Casimir bounds for a Heisenberg magnet on the infinite face-centred cubic lattice

Site i has spin sᵢ and spin vector Sᵢ (ħ = 1), for which its name also stands. Letters name the sites of a cell, subscripts give the cell's coordinates, and H is the sum of h over all translations. Enclose the ground-state energy per cell, e₀, for
  (a) h = a₀₀₀·a₁₀₀ + a₀₀₁·a₀₁₀ + 3a₀₀₀·a₀₁₀ + 3a₀₀₀·a₀₀₁ + 3a₀₁₀·a₁₀₀ + 3a₀₀₁·a₁₀₀, with all spins 3/2
  (b) h = 3a₀₀₀·a₁₀₀ + 3a₀₀₁·a₀₁₀ + 2a₀₀₀·a₀₁₀ + 2a₀₀₀·a₀₀₁ + 2a₀₁₀·a₁₀₀ + 2a₀₀₁·a₁₀₀, with all spins 5/2

(a) Giving each term its own lowest eigenvalue, e₀ ≥ −105/2. Larger blocks can do better, and the addition of angular momenta solves some of them. Translates of a term count as the same term.

If the spins of two groups of sites add up to p ≥ q, the scalar product of their spin vectors is at least −q(p + 1). Allowing stars (a site with up to four of its neighbours, or all twelve), write h as the sum of the left sides in
  (2/5)a₁₁₁·(a₁₁₀ + a₂₁₀ + a₂₀₁ + a₀₂₁) ≥ −(2/5)·(3/2)·7 = −21/5
  (2/5)a₁₀₁·(a₁₀₀ + a₂₀₀ + a₀₀₂ + a₁₀₂) ≥ −21/5
  (2/5)a₀₁₁·(a₀₁₀ + a₀₀₁ + a₁₀₁ + a₀₁₂) ≥ −21/5
  (4/5)a₀₁₁·(a₁₁₀ + a₀₀₁ + a₁₀₁ + a₀₂₁) ≥ −(4/5)·(3/2)·7 = −42/5
  (1/2)a₁₁₁·(a₁₁₀ + a₂₁₀ + a₁₂₀ + a₁₀₁ + a₂₀₁ + a₀₁₁ + a₂₁₁ + a₀₂₁ + a₁₂₁ + a₁₀₂ + a₀₁₂ + a₁₁₂) ≥ −(1/2)·(3/2)·19 = −57/4
The shared terms add up: 2/5 + (2/5)·2 + (2/5)·2 + (1/2)·2 = 3 for a₀₀₀·a₀₀₁; 2/5 + (2/5)·2 + 4/5 + (1/2)·2 = 3 for a₀₀₁·a₁₀₀; (2/5)·2 + 2/5 + 4/5 + (1/2)·2 = 3 for a₀₁₀·a₁₀₀; 2/5 + (4/5)·2 + (1/2)·2 = 3 for a₀₀₀·a₀₁₀; (1/2)·2 = 1 for a₀₀₁·a₀₁₀, a₀₀₀·a₁₀₀. So e₀ ≥ −141/4 = −35.25.

Over all pairs of a group with total spin S, Σ Sᵢ·Sⱼ = [S(S+1) − Σ sᵢ(sᵢ+1)]/2. Allowing fully connected groups, write h as the sum of the left sides in
  a₁₁₁·(a₁₁₀ + a₂₁₀ + a₁₀₁ + a₀₁₂) ≥ −(3/2)·7 = −21/2
  (1/2)a₁₁₁·(a₁₁₀ + a₂₀₁ + a₀₂₁ + a₁₁₂) ≥ −(1/2)·(3/2)·7 = −21/4
  (1/2)a₁₁₀·(a₁₀₀ + a₂₀₀ + a₀₂₀ + a₁₂₀) ≥ −21/4
  a₀₀₀·a₁₀₀ + a₀₀₀·a₀₁₀ + a₀₀₀·a₀₀₁ + a₁₀₀·a₀₁₀ + a₁₀₀·a₀₀₁ + a₀₁₀·a₀₀₁ ≥ (0 − 4·(15/4))/2 = −15/2
Here 1 + (1/2)·2 + 1 = 3 for a₀₀₀·a₀₀₁, a₀₀₀·a₀₁₀; 1·2 + 1 = 3 for a₀₀₁·a₁₀₀; (1/2)·2 + (1/2)·2 + 1 = 3 for a₀₁₀·a₁₀₀. So e₀ ≥ −57/2 = −28.5. Allowing bipartite blocks (two groups with every bond between them) gains nothing.

For an upper bound, take the state, repeated under the translations (x, y, z) with y + z even, with
  a₀₀₀ᶻ = −3/2, a₀₁₀ᶻ = 3/2
A bond between separate factors of the state gives ⟨Sᵢᶻ⟩⟨Sⱼᶻ⟩. Two cells give e₀ ≤ [(−3/2)·(−3/2) + (−3/2)·(−3/2) + 3·(−3/2)·(3/2) + 3·(−3/2)·(3/2) + 3·(−3/2)·(3/2) + 3·(−3/2)·(3/2) + (3/2)·(3/2) + (3/2)·(3/2) + 3·(3/2)·(−3/2) + 3·(3/2)·(−3/2) + 3·(3/2)·(−3/2) + 3·(3/2)·(−3/2)]/2 = −45/2 = −22.5.

Hence −28.5 ≤ e₀ ≤ −22.5, a gap of 27% of the trial energy's depth below the spectrum's mean (at 0).

(b) Term by term, e₀ ≥ −245/2.

Allowing stars, write h as the sum of the left sides in
  (1/2)a₁₁₁·(a₁₂₀ + a₀₁₁ + a₂₁₁ + a₁₀₂) ≥ −(1/2)·(5/2)·11 = −55/4
  a₁₁₁·(a₁₁₀ + a₂₁₀ + a₁₂₀ + a₁₀₁ + a₂₀₁ + a₀₁₁ + a₂₁₁ + a₀₂₁ + a₁₂₁ + a₁₀₂ + a₀₁₂ + a₁₁₂) ≥ −(5/2)·31 = −155/2
Here (1/2)·2 + 1·2 = 3 for a₀₀₁·a₀₁₀, a₀₀₀·a₁₀₀; 1·2 = 2 for a₀₀₀·a₀₀₁, a₀₀₁·a₁₀₀, a₀₀₀·a₀₁₀, a₀₁₀·a₁₀₀. So e₀ ≥ −365/4 = −91.25.

Allowing fully connected groups, write h as the sum of the left sides in
  (1/2)a₁₁₁·(a₁₂₀ + a₀₁₁ + a₂₁₁ + a₁₀₂) ≥ −55/4
  2[a₀₀₀·a₁₀₀ + a₀₀₀·a₀₁₀ + a₀₀₀·a₀₀₁ + a₁₀₀·a₀₁₀ + a₁₀₀·a₀₀₁ + a₀₁₀·a₀₀₁] ≥ 2(0 − 4·(35/4))/2 = −35
Here (1/2)·2 + 2 = 3 for a₀₀₁·a₀₁₀, a₀₀₀·a₁₀₀. So e₀ ≥ −195/4 = −48.75. Allowing bipartite blocks gains nothing.

For an upper bound, take the state, repeated under the translations (x, y, z) with x + z even, with
  a₀₀₀ᶻ = −5/2, a₀₀₁ᶻ = 5/2
Two cells give e₀ ≤ [3·(−5/2)·(5/2) + 3·(−5/2)·(5/2) + 2·(−5/2)·(−5/2) + 2·(−5/2)·(5/2) + 2·(−5/2)·(5/2) + 2·(−5/2)·(−5/2) + 3·(5/2)·(−5/2) + 3·(5/2)·(−5/2) + 2·(5/2)·(5/2) + 2·(5/2)·(−5/2) + 2·(5/2)·(−5/2) + 2·(5/2)·(5/2)]/2 = −75/2 = −37.5.

Hence −48.75 ≤ e₀ ≤ −37.5, a gap of 30% of the trial energy's depth below the spectrum's mean (at 0).